Ground-state conditions that use the Hamiltonian: 6 electrons in 6 orbitals of the anion C=[C-]O

The anion C₂H₃O⁻ (SMILES C=[C-]O, with its heavy atoms numbered from the left). Bond lengths in Å: C1–C2 1.34; C2–O 1.44; O–H6 0.98. We keep 6 electrons in 6 delocalized RHF/6-31G orbitals, named by their main parts, and freeze the other 18. Filled in the mean field: 1 = σ(C2–O) + σ(O–H6), 2 = σ(C2–O) − σ(O–H6), 3 = π(C1–C2). Empty: 4 = π*(C1–C2), 5 = σ*(O–H6) − σ*(C2–O), 6 = σ*(O–H6) + σ*(C2–O).

H = Σ h_pq E_pq + ½ Σ (pq|rs)(E_pq E_rs − δ_qr E_ps), where E_pq = a_p†a_q + b_p†b_q, and a and b annihilate up and down electrons. Our bounds are for this finite model, defined by these rounded integrals, with h_pq = h_qp, (pq|rs) = (qp|rs) = (rs|pq) and all others zero. Repulsion integrals under 8 were replaced by their mean field. All energies are in millihartree.
h11 = −3454, h22 = −2784, h33 = −1662, h44 = −1587, h55 = −1898, h66 = −1902, h12 = −71, h15 = −364, h16 = 4, h25 = 90, h26 = 263, h34 = 187, h56 = 18
(11|11) = 804, (11|22) = 647, (11|33) = 281, (11|44) = 350, (11|55) = 602, (11|66) = 594, (22|22) = 630, (22|33) = 266, (22|44) = 344, (22|55) = 529, (22|66) = 589, (33|33) = 458, (33|44) = 433, (33|55) = 280, (33|66) = 301, (44|44) = 514, (44|55) = 347, (44|66) = 399, (55|55) = 525, (55|66) = 515, (66|66) = 598
(12|12) = 127, (15|15) = 128, (16|16) = 47, (24|24) = 9, (25|25) = 71, (26|26) = 151, (34|34) = 115, (45|45) = 11, (46|46) = 19, (56|56) = 118
(11|15) = 167, (11|16) = −22, (11|26) = −108, (11|34) = −54, (11|56) = 33, (22|15) = 89, (22|16) = −15, (22|25) = −10, (22|26) = −113, (22|34) = −61, (22|56) = 25, (33|12) = 35, (33|15) = −12, (33|16) = 24, (33|25) = −35, (33|26) = 33, (33|34) = 42, (33|56) = −59, (44|12) = 64, (44|15) = −8, (44|16) = 42, (44|25) = −65, (44|26) = 39, (44|34) = −53, (44|56) = −99, (55|12) = −24, (55|15) = 71, (55|16) = −12, (55|25) = 10, (55|26) = −35, (55|34) = −52, (55|56) = 34, (66|12) = 33, (66|15) = 70, (66|25) = −36, (66|26) = −83, (66|34) = −78, (66|56) = −17
(12|15) = 10, (12|25) = −42, (12|34) = −26, (12|56) = −99, (14|46) = 8, (15|25) = −22, (15|26) = −102, (16|25) = −47, (16|26) = 14, (16|34) = −16, (16|56) = −32, (24|45) = −8, (24|46) = 10, (25|26) = 14, (25|34) = 26, (25|56) = 61, (26|34) = −11, (26|56) = −28, (34|56) = 36, (36|46) = −10, (45|46) = −12

We want to raise a lower bound on the energy E of the lowest singlet by using that it is an eigenstate, and not just any state. The variational 2-RDM (two-electron reduced density matrix) lower bound, or bootstrap, is a semidefinite program. Its unknowns are the one- and two-body moments (expectation values), and it minimizes ⟨H⟩ under conditions that the true state meets. The moments that it finds, the minimizer, need not be those of any state. They can be taken real, and averaged over spin rotations and the changes of orbitals' signs that leave H unchanged. They obey the sum rules ⟨N⟩ = 6, ⟨E_pq N⟩ = 6⟨E_pq⟩ and ⟨S²⟩ = 0, with ⟨b_p†a_q S₊⟩ = 0 since S₊ = Σ a_p†b_p annihilates a singlet. The usual conditions are ⟨O†O⟩ ≥ 0 for every O that removes two electrons (the P condition), adds two (Q) or moves one (G), and each splits into a singlet and a triplet block by the spin of O. We first tried the removal, attachment and spin-flip conditions below on top of P, Q and G, with thresholds just under the exact ones, but together they closed under 1% of the gap. So, to give them more to do, we start with P alone. At each step we try further conditions, going on to larger ones, up to a limit, if none gains much. We shortlist them by their results, and from that list keep the cheapest that gains at least nine tenths as much as the best.

For orbital 1, say, α1 = a1†a1, β1 = b1†b1, α1′ = 1 − α1, n1 = E11, m1 = 2 − n1, S1 is its spin, and z1, s1 and d1 project on zero, single and double occupation. A configuration lists the number of electrons in each orbital. The upper bound comes from a trial state, here the lowest singlet eigenvector, at −9442.800. Its main configurations, with their weights rounded down, are 222000 95.7%, 220200 2.1%, 202002 0.60%, 112011 0.59%, 022020 0.23%, 202020 0.18%. Numbers are computed in floating point unless they are called proved. Proved bounds are rounded outwards. Unproved energies and gains can be off by 1 in their last digit, as we round them so that they add up. Working uses the printed numbers, an expectation value given without working uses the unrounded moments, and a 0 may be a small number rounded.

Erdahl's T1 condition is ⟨O†O + OO†⟩ ≥ 0 for any sum O of products of three annihilators. The three-body terms cancel.
If O takes the state into sectors whose energies are all at least E + Δ, then ⟨O†[H, O]⟩ ≥ Δ⟨O†O⟩. With O a combination of single annihilators (removal) or creators (attachment), this is a matrix condition on the two-body moments, as in the extended Koopmans theorem. For spin flips, O is a combination of the a_p†b_q, and we add the same inequality for O†, which cancels the three-body terms.

We need proved thresholds Δ. The trial state proves E ≤ −9442.800, and P, Q, G and all of T1 prove these bounds on the neighbouring sectors, all rounded outwards.
Removing an electron gives a doublet, at least −9329.041. So removal energies are at least −9329.041 − (−9442.800) ≥ 113.
Adding an electron gives a doublet, at least −8898.086. So attachment energies are at least −8898.086 − (−9442.800) ≥ 544.
Flipping a spin gives a triplet, at least −9206.157. So spin-flip energies are at least −9206.157 − (−9442.800) ≥ 236.

Step 1. P alone gives −11528.882, which leaves a gap of 2086.082. We show a few of the moments, rounded, in units of 10⁻³. We mostly pick ones that differ a lot from the trial state's, or that a test below depends on.
moment | meaning | trial state | minimizer
m2 | holes in orbital 2 | 25 | 1972
z2 | orbital 2 empty | 8 | 972
z3 | π(C1–C2) empty | 22 | −1932
m1m3 | holes in orbital 1 times holes in π(C1–C2) | 1 | 6273
S1·S3 | spin correlation of orbital 1 and π(C1–C2) | 0 | −2061
E51 | an electron from orbital 1 to orbital 5 | −8 | 690
E43m2 | an electron from π(C1–C2) to π*(C1–C2), times holes in orbital 2 | −1 | 870
Against the trial state, the minimizer changes the terms of H that move no electrons by −1494.45. Among the others, it saves most on moving an electron from orbital 1 to orbital 5 (−583.79).

The largest Δ at which each condition holds in the trial state is 126 for removal, 552 for attachment and 238 for spin flips, and in the minimizer 309, −139 and 0. That leaves out the eigenvectors of the right-hand side's matrix with eigenvalues under 0.0001.

At each step we search separately for broken removal, attachment and spin-flip inequalities, and reserve up to two numbered tests for them in this step, and up to one in each later step, even if other kinds of test promise more. To find the other numbered tests, we scan thousands of simple inequalities at the minimizer, and pick a few that it breaks, favouring short ones with a large estimated gain.

(1) This tests the energy of flipping a spin in π(C1–C2), with O = a3†b3. We write out the commutator's largest terms, with the moments as plain numbers, and add the others last.
⟨[O†, [H, O]]⟩ = ⟨−54 E43m1 − 61 E43m2 + 26 E21E43 + 42 E43m3 + 52 E43n5 − 26 E52E34 + 26 E12E43 + …⟩ = −54(−1.1141) − 61(0.8699) + 26(0.7437) + 42(0.4036) + 52(0.1593) − 26(0.1816) + 26(−0.1621) + 1.67 ≈ 44.4
⟨O†O + OO†⟩ = ⟨m3 − 2 z3⟩ = 2.932
With Δ = 236, ⟨[O†, [H, O]]⟩ − Δ⟨O†O + OO†⟩ = 44.4 − 236(2.932) ≈ −647.55, which is impossible. The trial state gives 1.3.

(2) This tests the energy of adding an electron to orbital 2, with O = a2†.
⟨O†[H, O]⟩ = ⟨−630 z2 − 291.75 m1m2 − 227.5 m2 − 133 m2m3 + 89 E51m2 + 246.75 m2n5 − 61 E43m2 + …⟩ = −630(0.9724) − 291.75(−1.6593) − 227.5(1.9724) − 133(−1.8214) + 89(1.379) + 246.75(0.3403) − 61(0.8699) + 59.37 ≈ −121.98
⟨O†O⟩ = ⟨½ m2⟩ = 0.9862
With Δ = 544, ⟨O†[H, O]⟩ − Δ⟨O†O⟩ = −121.98 − 544(0.9862) ≈ −658.47, which is impossible. The trial state gives 15.57.

(3) An orbital that is empty or doubly occupied acts as a spin ½ (Anderson's pseudospin), which adding a pair flips. W = ¼[(n1 − 1)(n3 − 1) − (E13² + E31²)] is a product of the pseudospins of orbital 1 and π(C1–C2). It is ¼ or −¾ if neither is singly occupied, and otherwise 0. So W ≤ ¼(1 − s3).
⟨¼(1 − s3) − W⟩ = ⟨¼ m1 + ½ z3 − ¼ m1m3 + ½ E31²⟩ = ¼(−802) + ½(−1932) − ¼(6273) + ½(0) ≈ −2735, which is impossible. The trial state gives 13.7.

Braces limit O to some orbitals.
A condition's cost is its number of Lagrange multipliers: one for an equation or inequality, and r(r + 1)/2 for each spin block with r rows, which makes 2034 for P, Q and G. Its least eigenvalue is that of its matrix at the current minimizer, in the moments' units, with a row for each distinct product of operators. Its gain is the rise in the bound when we add it and solve again.
To search for good orbitals for a type of condition, we estimate the gains of many choices, solve with up to three of the most promising, and list the best. Other candidates may just take the orbitals of a numbered test. In all we solve with 16 conditions, and list 12. From a long list like this one we also drop some at random, but never the best of all.
condition | cost | least eigenvalue | gain
(3) alone | 1 | – | 230.752
(1) alone | 1 | – | 297.849
(2) alone | 1 | – | 127.029
removal energies ≥ 113 | 21 | – | 0.000
attachment energies ≥ 544 | 21 | – | 132.589
(3) for every choice of orbitals | 30 | – | 595.592
T1 on {1,5,6} | 37 | −1972 | 721.334
triplet Q | 120 | −500 | 905.237
singlet Q | 231 | −1988 | 1668.648
triplet G | 666 | −2988 | 1901.574
spin-flip energies ≥ 236 | 666 | – | 1152.391
singlet G | 666 | −5976 | 2067.245
We keep singlet G, and the gap falls to 18.837.

Step 2.
moment | meaning | trial state | minimizer
d4 | π*(C1–C2) doubly occupied | 22 | 32
m2m3 | holes in orbital 2 times holes in π(C1–C2) | 3 | 54
S2·S3 | spin correlation of orbital 2 and π(C1–C2) | 0 | −19
S3·S4 | spin correlation of π(C1–C2) and π*(C1–C2) | −2 | −13
E51² | a pair from orbital 1 to orbital 5 | −99 | −174
With K = n4 + n5 + n6 electrons excited, ⟨K(K − 1)⟩/⟨K⟩ would be 1 for double excitations alone. It is 1.03 in the trial state and 2.31 in the minimizer, whose excitations come in larger bunches.

(4) The spin of π*(C1–C2) can't pair fully with orbitals 1, 2 and 3 at once. They have spin j ≤ 3/2, and its product with a spin ½ is at least −(j + 1)/2. So S4·(S1 + S2 + S3) ≥ −(5/4) s4.
⟨(5/4) s4 + S1·S4 + S2·S4 + S3·S4⟩ = (5/4)(−11) + 4 + 8 + (−13) = −14.75, which is impossible. The trial state gives 1.6.

(5) An odd number of electrons in π(C1–C2) leaves a net spin. With Y = m3 − 1 and T = S3 + 2 S4, Y + 2Tz is odd, so its square is at least 1, and averaging over rotations gives 3Y² + 4T² ≥ 3.
⟨Y²⟩ = ⟨1 − m3 + 2 z3⟩ = 1000 − 59 + 2(12) = 965
⟨T²⟩ = ⟨¾ s3 + 3 s4 + 4 S3·S4⟩ = ¾(35) + 3(−11) + 4(−13) ≈ −59
⟨3Y² + 4T² − 3⟩ = 3(965) + 4(−59) − 3000 = −341, which is impossible. The trial state gives 0.

T2 is like T1, but for products of a creator followed by two annihilators. Three sets in braces give the orbitals for each of O's three factors. Doublet or quartet limits O to that spin. We can ask that a few orbitals have a positive reduced density matrix, with only the electron numbers and spins that the other orbitals can complete. Its higher moments are new unknowns, shared with any other condition on those orbitals. The stability condition is ⟨[O†, [H, O]]⟩ ≥ 0 for every combination O of the E_pq, which keeps N and S and so can't lower the energy. A density matrix has a row for each allowed state. Higher moments are chosen to make the least eigenvalue as large as possible, even where kept conditions share them.
We solve with 16 conditions, and list 12.
condition | cost | least eigenvalue | gain
(5) alone | 1 | – | 2.879
(4) alone | 1 | – | 2.025
T1 on {3,4} | 3 | −5.5 | 0.962
density matrix of {3,4} | 15 | −4.6 | 3.278
attachment energies ≥ 544 | 21 | – | 0.000
removal energies ≥ 113 | 21 | – | 0.000
quartet T2 on {3,4}†{2,4,5}{3,4,5} | 78 | −23 | 4.841
triplet Q | 120 | −4.7 | 2.482
singlet Q | 231 | −27 | 11.230
stability condition | 666 | – | 0.000
spin-flip energies ≥ 236 | 666 | – | 4.762
triplet G | 666 | −18 | 14.256
The last addition has cut the gain of attachment energies ≥ 544 from 132.589 to 0.000. We keep triplet G, and the gap falls to 4.581.

Step 3. The unit is now 10⁻⁴.
moment | meaning | trial state | minimizer
m3 | holes in π(C1–C2) | 470 | 531
m2m3 | holes in orbital 2 times holes in π(C1–C2) | 25 | 289
m3n5 | holes in π(C1–C2) times electrons in orbital 5 | 21 | 285
S2·S3 | spin correlation of orbital 2 and π(C1–C2) | 0 | −70
E51² | a pair from orbital 1 to orbital 5 | −992 | −1432
⟨K(K − 1)⟩/⟨K⟩ is 1.85, against 1.03 in the trial state.

(6) This tests the energy of flipping a spin in π(C1–C2) and π*(C1–C2), with O = a3†b3 + a4†b4.
⟨[O†, [H, O]]⟩ = ⟨16 E65n4 + 32 E45E64 + (32/3) E52n4 + (64/3) E42E54 + 24 S2·S4 + (40/3) E43n6 + (80/3) E63E46 + …⟩ = 16(0.0116) + 32(−0.0054) + (32/3)(0.0082) + (64/3)(−0.0039) + 24(0.0022) + (40/3)(0.0036) + (80/3)(−0.0016) + (−0.01) ≈ 0.07
⟨O†O + OO†⟩ = ⟨m3 + n4 − 2 z3 − 2 d4 + (8/3) S3·S4⟩ = 0.0035
With Δ = 236, ⟨[O†, [H, O]]⟩ − Δ⟨O†O + OO†⟩ = 0.07 − 236(0.0035) ≈ −0.76, which is impossible. The trial state gives 0.

(7) An odd number of electrons in orbital 2, π(C1–C2) and π*(C1–C2) leaves a net spin. With Y = m2 − m3 + n4 − 1 and T = S2 + S3 + S4, Y + 2Tz is odd, so 3Y² + 4T² ≥ 3.
⟨Y²⟩ = ⟨1 − m2 + 3 m3 − n4 + 2 z2 + 2 z3 + 2 d4 − 2 m2m3 + 2 m2n4 − 2 m3n4⟩ = 10000 − 290 + 3(531) − 497 + 2(61) + 2(219) + 2(235) − 2(289) + 2(208) − 2(951) = 9772
⟨T²⟩ = ⟨¾ s2 + ¾ s3 + ¾ s4 + 2 S2·S3 + 2 S2·S4 + 2 S3·S4⟩ = ¾(168) + ¾(93) + ¾(26) + 2(−70) + 2(22) + 2(−31) ≈ 57
⟨3Y² + 4T² − 3⟩ = 3(9772) + 4(57) − 30000 = −456, which is impossible. The trial state gives 5.5.

We solve with 14 conditions, and list 10.
condition | cost | least eigenvalue | gain
(7) alone | 1 | – | 0.273
(6) alone | 1 | – | 0.266
T1 on {2,6} | 3 | −28 | 0.286
quartet T2 on {2,5}†{1,5}{2,5} | 21 | −35 | 0.755
removal energies ≥ 113 | 21 | – | 0.000
attachment energies ≥ 544 | 21 | – | 0.000
(7) for every choice of orbitals | 60 | – | 0.336
triplet Q | 120 | −13 | 0.428
singlet Q | 231 | −178 | 2.147
spin-flip energies ≥ 236 | 666 | – | 0.407
We keep singlet Q, and the gap falls to 2.434.

Step 4.
moment | meaning | trial state | minimizer
m1n5 | holes in orbital 1 times electrons in orbital 5 | 169 | 230
m2m3 | holes in orbital 2 times holes in π(C1–C2) | 25 | 268
m3n5 | holes in π(C1–C2) times electrons in orbital 5 | 21 | 306
m3n6 | holes in π(C1–C2) times electrons in orbital 6 | 13 | 150
E62² | a pair from orbital 2 to orbital 6 | −1567 | −1740
Against the trial state, the minimizer changes the terms of H that move no electrons by +2.67. Among the others, it saves most on moving a pair from orbital 2 to orbital 6 (−2.61), then a pair from orbital 1 to orbital 5 (−2.43), then two electrons from orbital 2 and π(C1–C2) to π*(C1–C2) and orbital 5 (−0.92).
⟨K(K − 1)⟩/⟨K⟩ is 1.96, against 1.03 in the trial state.

(8) This tests the amplitude for moving two electrons from orbitals 1 and 5 to orbitals 2 and 6 with the Q operators u = b1†b5†, v = b2†b6† and w = b1†b6†.
⟨u†u⟩ = ⟨β1′β5′⟩ = ⟨½ m1 − ¼ m1n5 + ⅓ S1·S5⟩ = ½(128) − ¼(230) + ⅓(−15) = 1.5
⟨v†v⟩ = ⟨β2′β6′⟩ = ⟨½ m2 − ¼ m2n6 + ⅓ S2·S6⟩ = ½(266) − ¼(415) + ⅓(−13) ≈ 24.9
⟨w†w⟩ = ⟨β1′β6′⟩ = ⟨½ m1 − ¼ m1n6 + ⅓ S1·S6⟩ = ½(128) − ¼(95) + ⅓(12) ≈ 44
⟨u†v⟩ = ⟨b2†b6†b5b1⟩ = ⟨⅙ E21E65 − ⅙ E61E25⟩ = ⅙(66) − ⅙(−9) = 12.5
⟨u†w⟩ = ⟨−b6†b5β1′⟩ = ⟨−⅙ E65m1 − ⅙ E61E15⟩ = −⅙(6) − ⅙(−2) ≈ −0.7
⟨v†w⟩ = ⟨−b2†b1 + b2†b1β6⟩ = ⟨−½ E21 + ⅙ E21n6 − ⅙ E61E26⟩ = −½(23) + ⅙(−10) − ⅙(16) ≈ −15.8
For O = 5u − 3v − w, ⟨O†O⟩ = 25(1.5) + 9(24.9) + 44 − 30(12.5) − 10(−0.7) + 6(−15.8) ≈ −157, which is impossible. The trial state gives 13.7.

(9) An odd number of electrons in π(C1–C2), π*(C1–C2) and orbital 6 leaves a net spin. With Y = m3 − n4 − n6 + 1 and T = S3 + S4 + S6, Y + 2Tz is odd, so 3Y² + 4T² ≥ 3.
⟨Y²⟩ = ⟨1 + 3 m3 − n4 − n6 + 2 z3 + 2 d4 + 2 d6 − 2 m3n4 − 2 m3n6 + 2 n4n6⟩ = 10000 + 3(504) − 492 − 232 + 2(230) + 2(230) + 2(97) − 2(948) − 2(150) + 2(83) = 9872
⟨T²⟩ = ⟨¾ s3 + ¾ s4 + ¾ s6 + 2 S3·S4 + 2 S3·S6 + 2 S4·S6⟩ = ¾(45) + ¾(31) + ¾(38) + 2(−26) + 2(−15) + 2(5) = 13.5
⟨3Y² + 4T² − 3⟩ = 3(9872) + 4(13.5) − 30000 = −330, which is impossible. The trial state gives 0.7.

We solve with 15 conditions, and list 10.
condition | cost | least eigenvalue | gain
(8) alone | 1 | – | 0.155
(9) for every choice of orbitals | 20 | – | 0.427
quartet T2 on {2,5}†{1,5}{2,5} | 21 | −1.5 | 0.004
removal energies ≥ 113 | 21 | – | 0.000
attachment energies ≥ 544 | 21 | – | 0.000
T1 on {3,4,6} | 37 | −14 | 0.424
quartet T2 on {5,6}†{1,5,6}{2,5,6} | 78 | −16 | 0.459
triplet Q | 120 | −4.6 | 0.166
quartet T2 on {1,5,6}†{1,5,6}{2,5,6} | 171 | −21 | 1.078
spin-flip energies ≥ 236 | 666 | – | 0.005
We keep quartet T2 on {1,5,6}†{1,5,6}{2,5,6}, and the gap falls to 1.356.

Step 5.
moment | meaning | trial state | minimizer
z3 | π(C1–C2) empty | 219 | 225
m3n4 | holes in π(C1–C2) times electrons in π*(C1–C2) | 907 | 952
m3n5 | holes in π(C1–C2) times electrons in orbital 5 | 21 | 298
n4n5 | electrons in π*(C1–C2) times electrons in orbital 5 | 21 | 297
E65 | an electron from orbital 5 to orbital 6 | 31 | 34
⟨K(K − 1)⟩/⟨K⟩ is 1.99, against 1.03 in the trial state.

(10) This tests a diagonal element of T1 on π(C1–C2) and π*(C1–C2), with u = a3b3a4, writing (u,v) for ⟨u†v + vu†⟩.
(u,u) = ⟨α3β3α4 + α3′β3′α4′⟩ = ⟨½ n4 + z3 − ½ m3n4⟩ = ½(490) + 225 − ½(952) = −6, which is impossible. The trial state gives 0.2.

(11) X = m3 − n4, or 2 less the electrons in π(C1–C2) and π*(C1–C2), takes integer values, so X² ≥ X.
⟨X⟩ = ⟨m3 − n4⟩ = 499 − 490 = 9
⟨X²⟩ = ⟨m3 + n4 + 2 z3 + 2 d4 − 2 m3n4⟩ = 499 + 490 + 2(225) + 2(233) − 2(952) = 1
⟨½X(X − 1)⟩ = ½(1) − ½(9) = −4, which is impossible. The trial state gives 0.6.

We solve with 27 conditions, and list 12.
condition | cost | least eigenvalue | gain
T1 on {3}{3}{4} | 1 | −5.7 | 0.126
(11) alone | 1 | – | 0.070
density matrix of {3,4} | 15 | −1.4 | 0.139
attachment energies ≥ 544 | 21 | – | 0.000
removal energies ≥ 113 | 21 | – | 0.000
quartet T2 on {5,6}†{1,5,6}{2,5,6} | 78 | 0.24 | 0.000
density matrix of {2,3,4} | 105 | −2.9 | 0.356
triplet Q | 120 | −2.5 | 0.088
T1 on {1,2,3,4} | 220 | −43 | 0.272
density matrices of {1,2,5}, {2,3,4}, {3,4,5} and {3,4,6} | 420 | −7.3 | 0.520
spin-flip energies ≥ 236 | 666 | – | 0.037
T1 on {1,2,4,5,6} | 875 | −20 | 0.611
The last addition has raised the gain of spin-flip energies ≥ 236 from 0.005 to 0.037. We keep T1 on {1,2,4,5,6}, and the gap falls to 0.745.

How much does the threshold matter? The least spin-flip energy, from the sectors' lowest eigenvalues, is 237.7. We impose the spin-flip condition with several thresholds, valid or not.
Δ | bound at the start | with our other additions
136 | −10736.096 | −9443.545
236 | −10376.491 | −9443.545
243 | −10353.496 | −9442.445
258 | −10305.245 | −9399.691
338 | over 100 above the trial state | over 100 above the trial state
From Δ = 243 on, a result lies above the trial state's −9442.800. So a threshold that is only guessed can give a false bound.

T2′ extends T2 by letting each of its two squares add its own single annihilators, on any of the same orbitals, to O.
Our five additions cost 2609. Leaving out each addition in turn would lose 40.700, 0.323, 0.607, 0.026 and 0.611. For comparison, P, Q and G leave 2.268 alone, or 0.053 with all of T2′.

For the conditions that we kept, the Lagrange multipliers write H as a constant plus terms with nonnegative expectation values (a sum-of-squares certificate, too long to print). Rounding them and the trial state, checking in exact arithmetic and rounding the result outwards proves −9443.546 ≤ E ≤ −9442.800.
Evaluating the certificate in the trial state shows where the remaining gap is, rounded so as to add up: 0.086 in P, 0.429 in singlet G, 0.044 in triplet G, 0.020 in singlet Q, 0.004 in quartet T2 on {1,5,6}†{1,5,6}{2,5,6} and 0.162 in T1 on {1,2,4,5,6}.